Relaxation rate of a birth–death process with stimulated and spontaneous emission

A count n = 0, 1, 2, … rises by one at rate b(n) = 2(n + 1) (stimulated and spontaneous emission) and falls by one at rate d(n) = 4n + 3 min(n, 4) (decay + service). Bound the generator's gap Δ, with no cut-off on n.

Bounds are rounded outwards (lower ones down, upper ones up), and the constant B in Hardy's inequality is rounded up. Percentages come from the printed bounds.

For any observable f, the differences f(n+1) − f(n) decay under a tridiagonal matrix whose row n is −d(n), a(n) = b(n) + d(n+1), −b(n+1). Constants drop out, so its lowest level is Δ. A positive trial vector with successive ratios v(n) gives Chen's Barta-type bound Δ ≥ inf κ(n), κ = a(n) − d(n)/v(n−1) − b(n+1)v(n).
With v = 1, κ = 2 for n ≥ 4, and runs 5, 5, 5, 5, 2, 2, 2, …. Its least value is at n = 4, so Δ ≥ 2.
With v = 6/5, κ = (4n + 48)/15 for n ≥ 4, and runs 4.2, 149/30, 86/15, 6.5, 64/15, 68/15, …. Its least value is at n = 0, so Δ ≥ 21/5.

From π(n+1)/π(n) = b(n)/d(n+1), the equilibrium π runs 0.714, 0.204, 0.058, 0.017, 0.0048, …, with median 0. Hardy's inequality gives Δ ≥ 1/(4B), where B is the largest product of a tail's probability and the resistance Σ1/(πb) between it and the median. From the unrounded π, the largest is 0.286 × 0.700 for n ≥ 1. So Δ ≥ 1/(4 × 0.201) ≥ 1.24.

To force κ ≥ x, take p(n) = b(n+1)v(n) from the pivots p(n) = a(n) − x − b(n)d(n)/p(n−1):
n | b | d | a | p at x = 4.8, rounded down | at 4.9, up
0 | 2 | 0 | 9 | 4.2 | 4.1
1 | 4 | 7 | 18 | 6.53 | 6.28
2 | 6 | 14 | 27 | 9.33 | 8.73
3 | 8 | 21 | 36 | 13.1 | 11.9
4 | 10 | 28 | 42 | 15.8 | 13.6
5 | 12 | 32 | 48 | – | 14.9
6 | 14 | 36 | 54 | – | 15.3
7 | 16 | 40 | 60 | – | 13.3
8 | 18 | 44 | 66 | – | 1.56
9 | 20 | 48 | 72 | – | −548
As p(4) ≥ (5/4)b(5), continue with v = 5/4. Then κ(5 + j) − 4.8 ≥ 0.3j + 0.1 ≥ 0, so Δ ≥ 4.8. The pivot −548 shows that a finite block has a level at or below 4.9, so Δ ≤ 4.9.

The same two tests, with x optimized:
pivots kept | tail v | Δ ≥ | Δ ≤ | width over the best upper bound | seconds
3 | 9/7 | 4.63 | 5.67 | 21% | 0.02
6 | 11/9 | 4.853 | 5.01 | 3.2% | 0.02
9 | 7/6 | 4.8640 | 4.894 | 0.62% | 0.02
11 | 9/8 | 4.86605 | 4.8754 | 0.19% | 0.02
14 | 11/10 | 4.86633 | 4.8681 | 0.036% | 0.02
17 | 11/10 | 4.86635 | 4.86666 | 0.0064% | 0.02
20 | 11/10 | 4.86636 | 4.86642 | 0.0012% | 0.02

So 4.86636 ≤ Δ ≤ 4.86642, a width of 0.0012% of the upper bound. Hardy reaches 25% of that bound, and v = 6/5 reaches 86%. The test function n has ⟨b⟩/Var n ≈ 2.804/0.5727, about 1.01 times that bound (uncertified).